Lower bounds from smaller clusters, for charges (+1, −1, −2, +3, −1) of masses (5, 2, 2, 1.5, 1) in a plane

Five point charges move in a continuous plane, with H = Σ pᵢ²/2mᵢ + Σᵢ<ⱼ qᵢqⱼ/rᵢⱼ and ħ = 1. Particles 1 to 5 have charges +1, −1, −2, +3, −1 and masses 5, 2, 2, 1.5, 1. E is the bottom of the spectrum, at zero total momentum. Labels such as 12 name groups of particles. Bound E by splitting H.

Bounds are rounded outwards (lower ones down, upper ones up), with each ν in the sums over pairs rounded down. Gaps, and percentages of them, come from the printed numbers.

If H is split into pieces, E is at least the sum of their ground energies. An attraction −g/r with kinetic energy νk²/2, where the momentum k is conjugate to the separation, has the ground energy −2g²/ν. An isolated pair has ν = 1/mᵢ + 1/mⱼ:
attracting pairs | g | ν | energy alone
12 | 1 | 0.7 | −20/7
13 | 2 | 0.7 | −80/7
15 | 1 | 1.2 | −5/3
24 | 3 | 7/6 | −108/7
34 | 6 | 7/6 | −432/7
45 | 3 | 5/3 | −10.8

Drop the repulsions (14, 23, 25, 35) and divide each particle's kinetic energy equally among its attractions. Rounded down, the pairs get ν₁₂ = ν₁₃ = 0.3166; ν₁₅ = 17/30; ν₂₄ = ν₃₄ = 0.4722; ν₄₅ = 13/18, so E ≥ −2[1/0.3166 + 4/0.3166 + 1/(17/30) + 9/0.4722 + 36/0.4722 + 9/(13/18)] ≥ −250.64. Better, particle 1 gives 0.31 to 12 and 0.69 to 13; 2 gives 0.19 to 12 and 0.81 to 24; 3 gives 0.35 to 13 and 0.65 to 34; 4 gives 0.09 to 24 and 0.91 to 34; 5 gives 0.25 to 15 and 0.75 to 45. Then ν₁₂ = 0.157; ν₁₃ = 0.313; ν₁₅ = 0.25; ν₂₄ = 0.465; ν₃₄ = 0.9316; ν₄₅ = 0.75, and E ≥ −2[1/0.157 + 4/0.313 + 1/0.25 + 9/0.465 + 36/0.9316 + 9/0.75] ≥ −186.30.

At zero total momentum p₁ can be eliminated, and any combination Σcₙpₙ with cⱼ − cᵢ = 1 (and c₁ = 0) is conjugate to the separation of i and j. A semidefinite program picks
k₁₂ = p₂ + 0.357p₃ + 0.416p₄ + 0.327p₅, ν₁₂ = 0.265
k₁₃ = 0.506p₂ + p₃ + 0.74p₄ + 0.495p₅, ν₁₃ = 0.446
k₁₅ = 0.175p₂ + 0.187p₃ + 0.216p₄ + p₅, ν₁₅ = 0.363
k₂₄ = −0.606p₂ + 0.172p₃ + 0.394p₄ + 0.08p₅, ν₂₄ = 0.783
k₃₄ = 0.13p₂ − 0.401p₃ + 0.599p₄ + 0.12p₅, ν₃₄ = 1.079
k₄₅ = −0.048p₂ − 0.093p₃ − 0.211p₄ + 0.789p₅, ν₄₅ = 1.086
To three decimals, Σνk² is 0.699p₂² + 0.699p₃² + 0.864p₄² + 1.197p₅² + 0.398p₂·p₃ + 0.398p₂·p₄ + 0.399p₂·p₅ + 0.399p₃·p₄ + 0.398p₃·p₅ + 0.399p₄·p₅, and twice the kinetic energy is 0.7p₂² + 0.7p₃² + 0.867p₄² + 1.2p₅² + 0.4p₂·p₃ + 0.4p₂·p₄ + 0.4p₂·p₅ + 0.4p₃·p₄ + 0.4p₃·p₅ + 0.4p₄·p₅. Unrounded, the latter minus the former is positive semidefinite. So E ≥ −2[1/0.265 + 4/0.446 + 1/0.363 + 9/0.783 + 36/1.079 + 9/1.086] ≥ −137.29.

A triple can also keep part of a repulsion. Each takes a positive part of the kinetic form, which fixes its three ν (rounded here, with their shares of the isolated values; the rest of each is spent in triples that lack that pair). Its energy is at least inf (hφ)/φ for its Hamiltonian h and any φ > 0 (Barta). Here log φ is a polynomial of 255 terms in compactified distances, and Bernstein expansions verify the infimum. With optimized shares:
125: potential −0.44/r₁₂ − 0.75/r₁₅ + 0.64/r₂₅, with ν₁₂ = 0.1910 (27%), ν₁₅ = 0.4442 (37%), ν₂₅ = 0.1403 (9.4%). Its pair 15 alone would have −2.533, and the triple is above −2.582.
124: potential −0.56/r₁₂ − 0.54/r₂₄ + 0.57/r₁₄, with ν₁₂ = 0.2919 (42%), ν₂₄ = 0.2558 (22%), ν₁₄ = 0.0262 (3.0%). Its pair 24 alone would have −2.280, and the triple is above −2.756.
134: potential −2/r₁₃ − 2.64/r₃₄ + 2.28/r₁₄, with ν₁₃ = 0.4750 (68%), ν₃₄ = 0.5166 (44%), ν₁₄ = 0.1655 (19%). Its pair 34 alone would have −26.98, and the triple is above −27.256.
234: potential −2.22/r₂₄ − 2.22/r₃₄ + 2/r₂₃, with ν₂₄ = 0.6788 (58%), ν₃₄ = 0.4314 (37%), ν₂₃ = 0.2827 (28%). Its pair 34 alone would have −22.85, and the triple is above −24.444.
245: potential −0.24/r₂₄ − 0.36/r₄₅ + 0.36/r₂₅, with ν₂₄ = 0.09393 (8.1%), ν₄₅ = 0.19452 (12%), ν₂₅ = 0.07238 (4.8%). Its pair 45 alone would have −1.333, and the triple is above −1.357.
345: potential −1.14/r₃₄ − 2.4/r₄₅ + 2/r₃₅, with ν₃₄ = 0.2170 (19%), ν₄₅ = 0.9201 (55%), ν₃₅ = 0.5236 (35%). Its pair 45 alone would have −12.52, and the triple is above −13.390.
145: potential −0.25/r₁₅ − 0.24/r₄₅ + 0.15/r₁₄, with ν₁₅ = 0.2229 (19%), ν₄₅ = 0.1991 (12%), ν₁₄ = 0.0077 (0.89%). Its pair 45 alone would have −0.5786, and the triple is above −1.027, by a smaller φ of 71 terms.
No attraction goes to 123 or 135. So E ≥ −2.582 − 2.756 − 27.256 − 24.444 − 1.357 − 13.390 − 1.027 ≥ −72.82.

From above, 300 correlated Gaussians give E ≤ −67.56, in ball arithmetic. Relative to that energy:
pieces | E ≥ | gap | seconds
pairs, equal shares | −250.64 | 271% | –
pairs, tuned shares | −186.30 | 176% | –
pairs, mixed momenta | −137.29 | 103% | 0.05
triples | −72.82 | 7.8% | 520
Thus −72.82 ≤ E ≤ −67.56, from the row for triples. Triples close 92% of the gap that pairs leave.

The rest is uncertified. The triples' own trial energies add up to −71.97, so up to about 16% of their gap comes from bounding them, and the rest from the splitting. With the repulsions dropped, the best triples would give about −133. In the Gaussian state the repulsion is 8.67 (14), 9.38 (23), 2.32 (25) and 5.88 (35), or 38% of the pairs' gap of 69.73. Each triple's mean in that state exceeds its bound. The last column is the loss, relative to |E|, of the best splitting without that triple and its copies.
triple | mean | excess, over all copies | loss without it
125 | −1.734 | 0.848 | 0.95%
124 | −2.253 | 0.503 | 1.4%
134 | −26.100 | 1.156 | 19%
234 | −23.369 | 1.075 | 20%
245 | −0.951 | 0.406 | under 0.5%
345 | −12.448 | 0.942 | 13%
145 | −0.709 | 0.318 | under 0.5%

The relaxations' optimal ⟨1/r⟩, beside the Gaussian state's:
pairs | coupling | pairs' optimum | triples' optimum | Gaussians
12 | −1 | 15.1 | 6.0 | 4.56
13 | −2 | 17.9 | 5.0 | 3.24
14 | +3 | dropped | 3.0 | 2.89
15 | −1 | 11.0 | 4.9 | 3.18
23 | +2 | dropped | 4.8 | 4.69
24 | −3 | 15.3 | 6.9 | 5.54
25 | +1 | dropped | 2.0 | 2.32
34 | −6 | 22.2 | 19 | 20.1
35 | +2 | dropped | 3.5 | 2.94
45 | −3 | 11.0 | 4.8 | 3.22